Ising model on the stacked honeycomb lattice, with J₁, J₂, W and h

The infinite stacked honeycomb lattice consists of the integer points (x, y, z) with x − y not divisible by 3, with metric R² = x² + xy + y² + 2z². Each site has a spin σ = ±1, and H = Σ J σᵢσⱼ + Σ W σᵢσⱼσₖ − Σ h σᵢ, counting each pair once, with couplings labelled by symmetry class. W acts on every image of the triangle (1,0,0), (2,0,0), (0,1,0) (3 per site).

class | R² | example | pairs per site
1 | 1 | (1,0,0) to (0,1,0) | 3/2
2 | 2 | (1,0,0) to (1,0,1) | 1

Bound the ground-state energy per site, E₀, for (J₁, J₂, W, h) = (4, 1, 1, 22), (6, 2, 1, 16) and (3, −1, 1, 7).

With spatial averages M = ⟨σ⟩, C = ⟨σᵢσⱼ⟩ and T = ⟨σᵢσⱼσₖ⟩, the energy per site is E = (3/2)J₁C₁ + J₂C₂ + 3WT − hM. An inequality that holds in every state of a small cluster can be averaged over all the cluster's symmetry images. That makes it a linear constraint on these moments in any configuration, periodic or not. Below, a, b, c, … are the values on a cluster's sites, in order, and brackets give the classes of their pairs. Each step adds a constraint that the last optimum violates, and minimizes E again. The steps were picked from a wider search, with the final certificate known.

For (4, 1, 1, 22), E = −22M + 6C₁ + C₂ + 3T. Term by term, E ≥ −32 at the moments (M, C₁, C₂, T) = (1, −1, −1, −1).
On the pair a (1,0,0), b (0,1,0) [in class 1], L₁ = ⟨(1−a)(1−b)⟩ = 1 − 2M + C₁ ≥ 0. It was −2 at the last optimum; now linear programming gives E ≥ −20 at (1, 1, −1, −1).
On (1,0,0), (1,0,1) [in class 2], L₂ = ⟨(1−a)(1−b)⟩ = 1 − 2M + C₂ ≥ 0. It was −2; now E ≥ −18 at (1, 1, 1, −1).
On the triangle a (1,0,0), b (2,0,0), c (0,1,0), add these lines, whose means follow the arrows:
  −(b + c) → −2M
  −(ab + ac) → −2C₁
  2abc → 2T
Over 2³ states the least sum is −2, so L₃ = 1 − M − C₁ + T ≥ 0. It was −2; now E ≥ −38/3 at (1/3, −1/3, −1/3, −1).
On the centred triangle a (1,−1,0), b (1,0,0), c (2,0,0), d (0,1,0), add:
  −b → −M
  abc + abd + bcd → 3T
Over 2⁴ states the least sum is −2, so L₄ = 2 − M + 3T ≥ 0. It was −4/3; now E ≥ −25/2 at (1/2, 0, 0, −1/2).
The certificate is E + 25/2 = (69/8)L₁ + L₂ + (21/8)L₃ + (1/8)L₄, in which no term is negative. From above, a search of periodic cells suggests σ = −1 only at (0,1,0), (1,0,1), with periods (1,1,1), (1,1,−1), (−3,3,1) (8-site cell). Per cell 6 of 12 and 4 of 8 pairs are antiparallel, which matches the optimum, so E₀ = −25/2.
Relative to the ordering energy (a uniformly random configuration’s energy minus this one’s), 25/2, the gap went 156%, 60%, 44%, 1.3%, 0, and dropping one constraint reopens it to 124% (L₁), 12% (L₂), 28% (L₃) or 1.3% (L₄). For general couplings the multipliers are (3J₁ − 6J₂ − 3W + 3h)/8 on L₁, J₂ on L₂, (3h − 9J₁ − 6J₂ − 3W)/8 on L₃ and (3J₁ + 2J₂ + 9W − h)/8 on L₄. Varying h alone, the proof holds for 15 ≤ h ≤ 23. Below 15 the structure is beaten by σ = −1 only at (0,−1,0), (2,0,0), (0,1,0), (1,2,0), (1,0,1), (0,2,1), with periods (0,0,2), (3,0,1), (−2,4,0) (16-site cell), with moments (1/4, −1/2, −1/2, −7/12). Above 23 it is beaten by σ = +1 everywhere, with moments (1, 1, 1, 1).

For (6, 2, 1, 16), E = −16M + 9C₁ + 2C₂ + 3T. With L₁ to L₄, E ≥ −13 at (0, −1, −1, −2/3).
On the sites of L₃, add:
  b + c → 2M
  ab + ac → 2C₁
  2abc → 2T
Over 2³ states the least sum is −2, so L₅ = 1 + M + C₁ + T ≥ 0. It was −2/3; now E ≥ −58/5 at (1/5, −3/5, −3/5, −3/5).
On a (1,−1,0), b (1,0,0), c (2,0,0), d (0,1,0), e (1,0,1), f (0,1,1), add:
  a + c + d − 3f − 4(b + e) → −8M
  3ef + ab + bc + bd → 6C₁
  3df + 2be → 5C₂
  3bf + de − 2(ae + ce) → 0, in a further class 3, with R² = 3
  2(abc + abd + bcd) → 6T
Over 2⁶ states the least sum is −11, so L₆ = 11 − 8M + 6C₁ + 5C₂ + 6T ≥ 0. It was −4/5; now E ≥ −282/25 at (1/5, −3/5, −11/25, −3/5).
On a cluster of 10 sites, optimized weights (not listed), checked on all 2¹⁰ states, give L₇ = 7 + 3M + 5C₁ + 9T ≥ 0. It was −4/5; now E ≥ −45/4 at (1/4, −1/2, −1/2, −7/12).
The certificate is E + 45/4 = (13/2)L₁ + (7/16)L₂ + (5/16)L₆ + (1/8)L₇. Take σ = −1 only at (0,−1,0), (2,0,0), (0,1,0), (1,2,0), (1,0,1), (0,2,1), with periods (0,0,2), (3,0,1), (−2,4,0) (16-site cell). Per cell 18 of 24 and 12 of 16 pairs are antiparallel, which matches the optimum, so E₀ = −45/4.
Relative to the ordering energy, 45/4, the gap went 16%, 3.1%, 0.27%, 0, and dropping one constraint reopens it to 113% (L₁), 1.6% (L₆) or 0.27% (L₇). Dropping just L₂ costs nothing. The simpler choice of σ = −1 only where 2x − 2y + 3z ≡ 1, 2 mod 6 (4-site cell) has moments (0, −1, −1, 0), so the certificate's nonzero term is L₇ = 2, and it lies (1/8)·2 = 1/4 above the lower bound.

For (3, −1, 1, 7), E = −7M + (9/2)C₁ − C₂ + 3T. With L₁ to L₇, E ≥ −27/4 at (1/4, −1/2, 1, −7/12).
The certificate is E + 27/4 = (57/16)L₁ + (7/16)L₄ + (3/16)L₇ + (1 − C₂). Take σ = −1 only where 2x − 5y ≡ 1, 2, 5, 13, 16, 17 mod 24 (16-site cell). Per cell 18 of 24 and 0 of 16 pairs are antiparallel, which matches the optimum, so E₀ = −27/4.
Relative to the ordering energy, 27/4, dropping one constraint reopens the gap to 100% (L₁), 5.2% (L₄) or 2.2% (L₇). For general couplings the multipliers are (9J₁ − 5W + 5h)/16 on L₁, (13W + 3h − 9J₁)/16 on L₄, (3J₁ + W − h)/16 on L₇ and −J₂ on (1 − C₂). Varying h alone, the proof holds for 14/3 ≤ h ≤ 10. Above 10 the structure is beaten by σ = −1 only at (0,1,0), (2,1,0), with periods (0,0,1), (2,2,0), (−2,4,0) (8-site cell), with moments (1/2, 0, 1, −1/2).

The searches whose results were kept took 1 s.